Closing an energy window from both sides: 5 electrons in 6 orbitals of the radical cation of cyclobutadiene with its C1–C4 bond stretched to 1.70 Å

C₄H₄⁺, the radical cation of cyclobutadiene (SMILES C1=CC=C1, with its heavy atoms numbered from the left), with its C1–C4 bond stretched from 1.50 to 1.70 Å. Bond lengths in Å: C1–C2, C3–C4 1.36; C2–C3 1.48. We keep 5 electrons in 6 delocalized ROHF/6-31G orbitals of the doublet, named by their main parts, and freeze the other 22. Filled in the mean field: 1 = σ(C1–C4), 2 = p(C1) + p(C2) + p(C3) + p(C4). Half filled: 3 = p(C1) + p(C2) − p(C3) − p(C4). Empty: 4 = π*(C1–C2) − π*(C3–C4), 5 = π*(C1–C2) + π*(C3–C4), 6 = σ*(C1–C4).

H = Σ h_pq E_pq + ½ Σ (pq|rs)(E_pq E_rs − δ_qr E_ps), where E_pq = a_p†a_q + b_p†b_q, and a and b annihilate up and down electrons. Our bounds are for this finite model, defined by these rounded integrals, with h_pq = h_qp, (pq|rs) = (qp|rs) = (rs|pq) and all others zero. Repulsion integrals under 5 were replaced by their mean field. All energies are in millihartree.
h11 = −2534, h22 = −2082, h33 = −1903, h44 = −1840, h55 = −1639, h66 = −1904, h13 = 47, h15 = −29, h24 = −139, h26 = −13, h35 = −134, h46 = 1
(11|11) = 602, (11|22) = 359, (11|33) = 372, (11|44) = 388, (11|55) = 362, (11|66) = 573, (22|22) = 366, (22|33) = 354, (22|44) = 363, (22|55) = 372, (22|66) = 359, (33|33) = 358, (33|44) = 361, (33|55) = 365, (33|66) = 382, (44|44) = 375, (44|55) = 379, (44|66) = 393, (55|55) = 397, (55|66) = 370, (66|66) = 587
(12|12) = 21, (13|13) = 14, (14|14) = 25, (15|15) = 13, (16|16) = 156, (23|23) = 93, (24|24) = 86, (25|25) = 61, (26|26) = 10, (34|34) = 64, (35|35) = 86, (36|36) = 18, (45|45) = 115, (46|46) = 16, (56|56) = 15
(11|13) = −30, (11|15) = 23, (11|24) = 86, (11|26) = 11, (11|35) = 78, (22|24) = −15, (22|35) = −14, (33|24) = 12, (33|35) = 12, (44|24) = 5, (44|35) = 7, (55|24) = −21, (55|35) = −20, (66|13) = −27, (66|15) = 21, (66|24) = 90, (66|26) = 9, (66|35) = 88, (66|46) = −7
(12|14) = 20, (12|16) = 15, (12|23) = 15, (12|36) = 12, (12|45) = 17, (12|56) = 15, (13|15) = 6, (13|24) = −11, (13|26) = 8, (13|35) = −11, (13|46) = 12, (14|25) = 7, (14|36) = 17, (14|56) = 17, (15|24) = 16, (15|26) = 10, (15|35) = 15, (15|46) = 11, (16|23) = 74, (16|25) = 36, (16|34) = 60, (16|36) = −20, (16|45) = 84, (16|56) = 9, (23|25) = −10, (23|34) = 19, (23|36) = −12, (23|45) = 100, (23|56) = 5, (24|26) = 6, (24|35) = 84, (25|34) = 57, (25|45) = −15, (26|46) = 12, (34|36) = −10, (34|45) = 18, (35|46) = −5, (36|45) = −13, (36|56) = 13, (45|56) = 7

We want a narrow window on the energy E of the lowest doublet. Is the lower bound or the trial state more at fault? The variational 2-RDM (two-electron reduced density matrix) lower bound, or bootstrap, is a semidefinite program. Its unknowns are the one- and two-body moments (expectation values), and it minimizes ⟨H⟩ under conditions that the true state meets. The moments that it finds, the minimizer, need not be those of any state. They can be taken real, and averaged over spin rotations and the changes of orbitals' signs that leave H unchanged. For an open shell, averaging over rotations makes the program smaller but the bound weaker. We start with the sum rules ⟨N⟩ = 5, ⟨E_pq N⟩ = 5⟨E_pq⟩ and ⟨S²⟩ = ¾, and with ⟨O†O⟩ ≥ 0 for every O that removes two electrons (the P condition), adds two (Q) or moves one (G). At each step we try further conditions, going on to larger ones, up to a limit, if none gains much. We shortlist them by their results, and from that list keep the cheapest that gains at least two thirds as much as the best. We then try some larger trial states, and take the smallest that would gain more than that condition did. As if full CI were out of reach, we allow at most 178 coefficients.

For orbital 1, say, α1 = a1†a1, β1 = b1†b1, α1′ = 1 − α1, n1 = E11, m1 = 2 − n1, S1 is its spin, and z1, s1 and d1 project on zero, single and double occupation. A configuration lists the number of electrons in each orbital. The upper bound comes from a cheap configuration-interaction (CI) trial state, here CI in the configurations 221000, 021002, 210110, 201200, 112001 and 120101, at −7485.245. Its main configurations, with their weights rounded down, are 221000 94.0%, 210110 1.9%, 201200 1.7%, 021002 1.0%, 112001 0.68%, 120101 0.52%. We start from the minimizer's likeliest configuration, and add others, now and later, in order of their gains in perturbation theory. Numbers are computed in floating point unless they are called proved. Proved bounds are rounded outwards. Unproved energies and gains can be off by 1 in their last digit, as we round them so that they add up. Working uses the printed numbers, an expectation value given without working uses the unrounded moments, and a 0 may be a small number rounded.

Step 1. P, Q and G give −7514.998, which leaves a gap of 29.753. We show a few of the moments, rounded, in units of 10⁻⁴. We mostly pick ones that differ a lot from the trial state's, or that a test below depends on.
moment | meaning | trial state | minimizer
z2 | orbital 2 empty | 171 | 406
m1m2 | holes in σ(C1–C4) times holes in orbital 2 | 68 | 667
m1n4 | holes in σ(C1–C4) times electrons in orbital 4 | 52 | 685
S2·S4 | spin correlation of orbital 2 and orbital 4 | −36 | −86
S3·S4 | spin correlation of orbital 3 and orbital 4 | 0 | 142
E42E53 | electrons from orbital 2 to orbital 4 and from orbital 3 to orbital 5 | −1264 | −1856
E61E52 | electrons from σ(C1–C4) to σ*(C1–C4) and from orbital 2 to orbital 5 | 0 | −1195
Against the trial state, the minimizer changes the terms of H that move no electrons by +33.02. Among the others, it saves most on moving two electrons from orbitals 2 and 3 to orbitals 4 and 5 (−9.69), then two electrons from σ(C1–C4) and orbital 2 to orbital 5 and σ*(C1–C4) (−8.99), then a pair from orbital 2 to orbital 5 (−8.19).

Erdahl's T1 condition is ⟨O†O + OO†⟩ ≥ 0 for any sum O of products of three annihilators. The three-body terms cancel. T2 is like T1, but for products of a creator followed by two annihilators. The negative eigenvalues of the whole T1 matrix, over spin orbitals, add up to −4025 in those units, with most weight on products of the orbitals 146 (12%), 234 (9%), 245 (8%) and 233 (6%). Those of T2 add up to −17152, led by 2†16 (4%), 2†24 (4%), 2†25 (4%) and 2†26 (3%).

To find the numbered tests, we scan thousands of simple inequalities at the minimizer, and pick a few that it breaks, favouring short ones with a large estimated gain.

(1) The spin of orbital 2 can't pair fully with σ(C1–C4) and orbital 4 at once. They have spin j ≤ 1, and its product with a spin ½ is at least −(j + 1)/2. So S2·(S1 + S4) ≥ −s2.
⟨s2 + S1·S2 + S2·S4⟩ = 70 + (−59) + (−86) = −75, which is impossible. The trial state gives 215. Mixing in 75/290 ≈ 26% of the trial state would repair it, so alone it can close at most that much of the gap.

(2) X = β2′ + α4 + β6 − β1′ − α2′ takes integer values, so X(X − 1) ≥ 0.
⟨½X(X − 1)⟩ = ⟨β1′ + α2′ + β1′α2′ − β1′β2′ − β1′α4 − β1′β6 − α2′β2′ − α2′α4 + β2′α4 − α2′β6 + β2′β6 + α4β6⟩ = 286 + 441 + 186 − 147 − 191 − 262 − 406 − 361 + 304 − 109 + 63 + 114 = −82, which is impossible. The trial state gives 118. So alone it can close at most 82/200 ≈ 41% of the gap.

Braces limit O to some orbitals. Three sets in braces give the orbitals for each of O's three factors. Doublet or quartet limits O to that spin. We can ask that a few orbitals have a positive reduced density matrix, with only the electron numbers and spins that the other orbitals can complete. Its higher moments are new unknowns, shared with any other condition on those orbitals.
A condition's cost is its number of Lagrange multipliers: one for an equation or inequality, and r(r + 1)/2 for each spin block with r rows, which makes 2034 for P, Q and G. Its least eigenvalue is that of its matrix at the current minimizer, in the moments' units, with a row for each distinct product of operators. Its gain is the rise in the bound when we add it and solve again. A density matrix has a row for each allowed state. Higher moments are chosen to make the least eigenvalue as large as possible, even where kept conditions share them.
To search for good orbitals for a type of condition, we estimate the gains of many choices, solve with up to three of the most promising, and list the best. Other candidates may just take the orbitals of a numbered test. In all we solve with 13 conditions, and list 7.
condition | cost | least eigenvalue | gain
(2) alone | 1 | – | 0.689
(1) alone | 1 | – | 0.407
T1 on {1,4,6} | 37 | −79 | 1.038
(1) for every choice of orbitals | 60 | – | 0.470
density matrix of {1,2,6} | 104 | −7.4 | 1.397
doublet T1 on {2,5}{2,3,4}{2,3,4} | 120 | −169 | 3.591
T2 on {1,2}†{1,2}{5,6} | 172 | −116 | 1.813
We keep doublet T1 on {2,5}{2,3,4}{2,3,4}, and the gap falls to 26.162.

We can also lower the upper bound. The trial state has 9 coefficients, one for each spin-adapted configuration, and we try some with more.
trial state | coefficients | fall in energy
the same CI with 201020, 111011, 111110 and 010112 added | 22 | 7.316
CI with at most one singly occupied orbital | 60 | −23.661
multireference CISD (up to two electrons moved from 221000 or 210110) | 152 | 10.740
multireference CISD (up to two electrons moved from 221000, 210110 or 201200) | 169 | 11.262
We move to the same CI with 201020, 111011, 111110 and 010112 added, at −7492.561, and the gap falls to 18.846.

Step 2.
moment | meaning | trial state | minimizer
m1m2 | holes in σ(C1–C4) times holes in orbital 2 | 98 | 658
m1n4 | holes in σ(C1–C4) times electrons in orbital 4 | 69 | 562
m1n6 | holes in σ(C1–C4) times electrons in σ*(C1–C4) | 582 | 899
E64² | a pair from orbital 4 to σ*(C1–C4) | 0 | 252
E31E62 | electrons from σ(C1–C4) to orbital 3 and from orbital 2 to σ*(C1–C4) | 397 | −20

The negative eigenvalues of T1 add up to −2956, led by 146 (9%), 246 (9%), 136 (8%) and 245 (6%). Those of T2 add up to −15679, led by 1†24 (4%), 2†16 (3%), 2†24 (3%) and 4†16 (3%).

(3) This tests the amplitude for moving a pair from orbital 4 to σ*(C1–C4) with the T1 operators u = a1a6b6 and v = a1a4b4, writing (u,v) for ⟨u†v + vu†⟩.
(u,u) = ⟨α1α6β6 + α1′α6′β6′⟩ = ⟨α1′ − α1′α6 − α1′β6 + α6β6⟩ = 281 − 265 − 185 + 150 = −19, which is already impossible
(v,v) = ⟨α1α4β4 + α1′α4′β4′⟩ = ⟨α1′ − α1′α4 − α1′β4 + α4β4⟩ = 281 − 124 − 157 + 225 = 225
(u,v) = ⟨a6†b6†b4a4⟩ = 126
For O = 3u − v, (O,O) = 9(−19) + 225 − 6(126) = −702, which is impossible. The trial state gives 319. So alone it can close at most 702/1021 ≈ 69% of the gap.

(4) This tests the amplitude for moving a pair from σ(C1–C4) to orbital 2 with the T2 operators u = a2†a1a6, v = b1†b2a6 and w = b2†b1a6.
(u,u) = ⟨α1α2′α6 + α1′α2α6′⟩ = ⟨α1′ − α1′α2′ − α1′α6 + α2′α6⟩ = 281 − 143 − 265 + 100 = −27, which is already impossible
(v,v) = ⟨β1′β2α6 + β1β2′α6′⟩ = ⟨β2′ − β1′β2′ + β1′α6 − β2′α6⟩ = 399 − 143 + 185 − 156 = 285
(w,w) = ⟨β1β2′α6 + β1′β2α6′⟩ = ⟨β1′ − β1′β2′ − β1′α6 + β2′α6⟩ = 281 − 143 − 185 + 156 = 109
(u,v) = ⟨a2†b2†b1a1⟩ = 92
(u,w) = ⟨a1†b2†b1a2⟩ = 43
(v,w) = 0
For O = 4u − v − w, (O,O) = 16(−27) + 285 + 109 − 8(92) − 8(43) + 2(0) = −1118, which is impossible. The trial state gives 564.

T2′ extends T2 by letting each of its two squares add its own single annihilators, on any of the same orbitals, to O.
We solve with 22 conditions, and list 9. From a long list like this one we also drop some at random, but never the best of all.
condition | cost | least eigenvalue | gain
(3) alone | 1 | – | 0.434
T1 on {1,4,6} | 37 | −75 | 0.792
T2 on {1,2}†{6}{1,2} | 46 | −94 | 0.453
(4) for every choice of orbitals | 120 | – | 0.483
T2 on {1,2}†{1,2}{5,6} | 172 | −100 | 0.638
doublet T2 on {2,3,5}†{1,6}{1,2,6} | 300 | −91 | 1.264
quartet T2 on {1,2,3,4}†{1,4,5,6}{2,4,5,6} | 820 | −89 | 2.370
T1 on {1,2,3,4,6} | 875 | −128 | 2.904
T2′ on {2,3,4,5}†{1,2}{1,6} | 898 | −110 | 1.899
We keep quartet T2 on {1,2,3,4}†{1,4,5,6}{2,4,5,6}, and the gap falls to 16.476.

trial state | coefficients | fall in energy
the same CI with 021200 and 001202 added | 24 | 0.881
CISD (up to two electrons moved from 221000) | 87 | 1.706
multireference CISD (up to two electrons moved from 221000 or 210110) | 152 | 3.424
multireference CISD (up to two electrons moved from 221000, 210110 or 201200) | 169 | 3.946
We move to multireference CISD (up to two electrons moved from 221000 or 210110), at −7495.985, and the gap falls to 13.052.

Step 3.
moment | meaning | trial state | minimizer
m1m2 | holes in σ(C1–C4) times holes in orbital 2 | 118 | 574
m1n4 | holes in σ(C1–C4) times electrons in orbital 4 | 99 | 537
m2n4 | holes in orbital 2 times electrons in orbital 4 | 836 | 1210
S2·S6 | spin correlation of orbital 2 and σ*(C1–C4) | 15 | 90
E42E53 | electrons from orbital 2 to orbital 4 and from orbital 3 to orbital 5 | −1459 | −1789
Against the trial state, the minimizer changes the terms of H that move no electrons by +18.07. Among the others, it saves most on moving two electrons from orbitals 2 and 3 to orbitals 4 and 5 (−5.07), then a pair from σ(C1–C4) to σ*(C1–C4) (−4.29), then two electrons from σ(C1–C4) and orbital 2 to orbital 3 and σ*(C1–C4) (−4.10).

The negative eigenvalues of T1 add up to −2094, led by 245 (8%), 136 (8%), 146 (8%) and 246 (8%). Those of T2 add up to −9651, led by 2†16 (4%), 2†24 (3%), 2†26 (3%) and 2†25 (3%).

(5) X = α3 + α4 + α5 − α2′ takes integer values, so X(X − 1) ≥ 0.
⟨½X(X − 1)⟩ = ⟨α2′ − α2′α3 − α2′α4 − α2′α5 + α3α4 + α3α5 + α4α5⟩ = 416 − 162 − 328 − 151 + 138 + 20 + 30 = −37, which is impossible. The trial state gives 8.2.

(6) The spin of orbital 2 can couple to σ*(C1–C4) only while that holds one electron, and S2·S6 is −¾ in a singlet and ¼ in a triplet. So S2·S6 ≤ ¼ s6.
⟨¼ s6 − S2·S6⟩ = ¼(185) − 90 ≈ −44, which is impossible. The trial state gives 24.3. So alone it can close at most 44/68.3 ≈ 64% of the gap.

We solve with 14 conditions, and list 8.
condition | cost | least eigenvalue | gain
(6) alone | 1 | – | 0.206
(6) for every choice of orbitals | 30 | – | 0.217
T1 on {1,3,4,6} | 220 | −52 | 0.648
doublet T2 on {2,5}†{3,6}{1,4,6} | 253 | −80 | 0.571
quartet T2 on {2,3,4,6}†{1,4,5,6}{2,4,5,6} | 820 | −51 | 0.638
density matrix of {2,3,4,5} | 846 | −2.5 | 2.391
T1 on {1,2,3,4,6} | 875 | −79 | 1.417
T2 on {2,3,4,5}†{1,2}{1,3,6} | 1200 | −73 | 1.010
We keep the density matrix of {2,3,4,5}, and the gap falls to 10.661.

trial state | coefficients | fall in energy
the same CI with 001202, 011102 and 001022 added | 156 | 0.730
the same CI with 001202, 011102, 001022, 102101, 001220, 100202, 002012 and 002111 added | 163 | 0.846
multireference CISD (up to two electrons moved from 221000, 210110 or 201200) | 169 | 0.522
CISDT (up to three electrons moved from 221000) | 172 | −0.395
The condition gained more, so the trial state stays.

Step 4.
moment | meaning | trial state | minimizer
d6 | σ*(C1–C4) doubly occupied | 110 | 181
m1n4 | holes in σ(C1–C4) times electrons in orbital 4 | 99 | 527
n4n6 | electrons in orbital 4 times electrons in σ*(C1–C4) | 68 | 443
S2·S6 | spin correlation of orbital 2 and σ*(C1–C4) | 15 | 78
E31E62 | electrons from σ(C1–C4) to orbital 3 and from orbital 2 to σ*(C1–C4) | 375 | 75

The negative eigenvalues of T1 add up to −1549, led by 146 (11%), 136 (8%), 126 (8%) and 124 (6%). Those of T2 add up to −8063, led by 6†16 (4%), 2†16 (4%), 6†24 (4%) and 3†16 (3%).

(7) W = S1·S6 − 2 S2·S6 vanishes unless σ*(C1–C4) has an unpaired electron. If only orbital 1 has one too, W ≥ −¾, and if only 2 has, W ≥ −½. If both have, W is −¼ in the quartet and ¼ ± ½√7 in the doublets. So, rounding down, W ≥ −(9/8) s6.
⟨(9/8) s6 + S1·S6 − 2 S2·S6⟩ = (9/8)(135) + (−105) − 2(78) ≈ −109, which is impossible. The trial state gives 55. So alone it can close at most 109/164 ≈ 66% of the gap.

We solve with 12 conditions, and list 6.
condition | cost | least eigenvalue | gain
(7) alone | 1 | – | 0.187
density matrix of {1,2,6} | 104 | −5.7 | 0.475
T1 on {1,3,4,5,6} | 875 | −46 | 1.257
T1 on {1,2,3,4,6} | 875 | −68 | 1.212
doublet T1 on {1,4,5}{1,2,4,6}{1,3,5,6} | 1485 | −76 | 2.638
doublet T2 on {1,2,3,4,5}†{1,6}{2,3,6} | 1540 | −68 | 1.257
We keep doublet T1 on {1,4,5}{1,2,4,6}{1,3,5,6}, and the gap falls to 8.023.

trial state | coefficients | fall in energy
the same CI with 001202, 011102 and 001022 added | 156 | 0.730
the same CI with 001202, 011102, 001022, 102101, 001220, 100202, 002012 and 002111 added | 163 | 0.846
multireference CISD (up to two electrons moved from 221000, 210110 or 201200) | 169 | 0.522
The condition gained more, so the trial state stays.

Step 5.
moment | meaning | trial state | minimizer
m1 | holes in σ(C1–C4) | 398 | 529
m1m2 | holes in σ(C1–C4) times holes in orbital 2 | 118 | 374
m1n4 | holes in σ(C1–C4) times electrons in orbital 4 | 99 | 320
E31E62 | electrons from σ(C1–C4) to orbital 3 and from orbital 2 to σ*(C1–C4) | 375 | 129
E41E63 | electrons from σ(C1–C4) to orbital 4 and from orbital 3 to σ*(C1–C4) | −32 | −307
Against the trial state, the minimizer changes the terms of H that move no electrons by +10.89. Among the others, it saves most on moving two electrons from σ(C1–C4) and orbital 2 to orbital 3 and σ*(C1–C4) (−2.98), then two electrons from σ(C1–C4) and orbital 3 to orbital 4 and σ*(C1–C4) (−2.85), then a pair from σ(C1–C4) to σ*(C1–C4) (−2.62).

The negative eigenvalues of T1 add up to −663, led by 133 (12%), 125 (8%), 233 (6%) and 136 (5%). Those of T2 add up to −4002, led by 3†24 (3%), 4†33 (3%), 6†16 (3%) and 4†15 (2%).

We solve with 10 conditions, and list 5.
condition | cost | least eigenvalue | gain
T1 on {1,2,3,6} | 220 | −15 | 0.026
doublet T2 on {2,4,6}†{3,5}{1,3,5} | 300 | −37 | 0.100
T2 on {1,6}†{2,3,4}{2,3,4,5} | 543 | −37 | 0.249
T1 on {1,3,4,5,6} | 875 | −19 | 0.058
doublet T1 | 2485 | −65 | 1.636
The last addition has cut the gain of T1 on {1,3,4,5,6} from 1.257 to 0.058. We keep doublet T1, and the gap falls to 6.387.

trial state | coefficients | fall in energy
the same CI with 001202, 011102 and 001022 added | 156 | 0.730
the same CI with 001202, 011102, 001022, 102101, 001220, 100202, 002012 and 002111 added | 163 | 0.846
multireference CISD (up to two electrons moved from 221000, 210110 or 201200) | 169 | 0.522
The condition gained more, so the trial state stays.

Step 6.
moment | meaning | trial state | minimizer
m1 | holes in σ(C1–C4) | 398 | 506
m1n4 | holes in σ(C1–C4) times electrons in orbital 4 | 99 | 296
n4n6 | electrons in orbital 4 times electrons in σ*(C1–C4) | 68 | 222
E61² | a pair from σ(C1–C4) to σ*(C1–C4) | −2018 | −2204
E41E63 | electrons from σ(C1–C4) to orbital 4 and from orbital 3 to σ*(C1–C4) | −32 | −187

The negative eigenvalues of T1 add up to −24, led by 126 (94%), 124 (2%), 135 (1%) and 146 (1%). Those of T2 add up to −1523, led by 6†16 (6%), 5†16 (6%), 3†24 (5%) and 4†33 (4%).

We solve with 13 conditions, and list 9.
condition | cost | least eigenvalue | gain
T2 on {1,6}†{2,3,4}{2,3,4,5} | 543 | −4.6 | 0.017
density matrix of {1,4,5,6} | 846 | −0.43 | 0.206
quartet T2 on {1,2,3,4,5,6}†{1,4,5,6}{2,4,5,6} | 1830 | −11 | 0.172
T2 on {3,4,5,6}†{1,2}{1,4,5,6} | 2236 | −17 | 0.097
doublet T2 on {3,4,5,6}†{1,2,3}{4,5,6} | 2628 | −19 | 0.126
all of T1 | 2695 | −5.9 | 0.014
quartet T2 | 4095 | −17 | 0.392
T2 on {1,3,4,5,6}†{1,2,3}{1,2,3,5,6} | 6600 | −22 | 0.179
T2 on {1,3,4,5,6}†{2,3,4,6}{1,2,3,5,6} | 14575 | −48 | 1.143
We keep T2 on {1,3,4,5,6}†{2,3,4,6}{1,2,3,5,6}, and the gap falls to 5.244.

trial state | coefficients | fall in energy
the same CI with 001202, 011102 and 001022 added | 156 | 0.730
the same CI with 001202, 011102, 001022, 102101, 001220, 100202, 002012 and 002111 added | 163 | 0.846
multireference CISD (up to two electrons moved from 221000, 210110 or 201200) | 169 | 0.522
The condition gained more, so the trial state stays.

We stop here, as the conditions have grown too costly.

These six additions cost 20331. Leaving out each addition in turn would lose 0.000, 0.000, 0.973, 0.000, 0.631 and 1.143. So doublet T1 on {1,4,5}{1,2,4,6}{1,3,5,6}, for one, could now be dropped. For comparison, with the last trial state, P, Q and G would leave 7.589 with all of T1 at a cost of 2695, or 2.529 with all of T2′ at a cost of 30201.

For the member of the multiplet with Sz = S, which S₊ annihilates, instead of the average over rotations, P, Q and G alone would cost 5772 and leave an energy gap of 8.072.

For the conditions that we kept, the Lagrange multipliers write H as a constant plus terms with nonnegative expectation values (a sum-of-squares certificate, too long to print). Rounding them and the trial state, checking in exact arithmetic and rounding the result outwards proves −7501.230 ≤ E ≤ −7495.984.
Evaluating the certificate in the trial state shows where the remaining gap is, rounded so as to add up: 0.429 in P, 0.034 in Q, 1.984 in G, 0.457 in the density matrix of {2,3,4,5}, 1.095 in doublet T1 and 1.245 in T2 on {1,3,4,5,6}†{2,3,4,6}{1,2,3,5,6}. The other conditions have under 0.001 each. Full CI, which is affordable here, gives −7496.857, so 0.872 of the gap is the trial state's own error.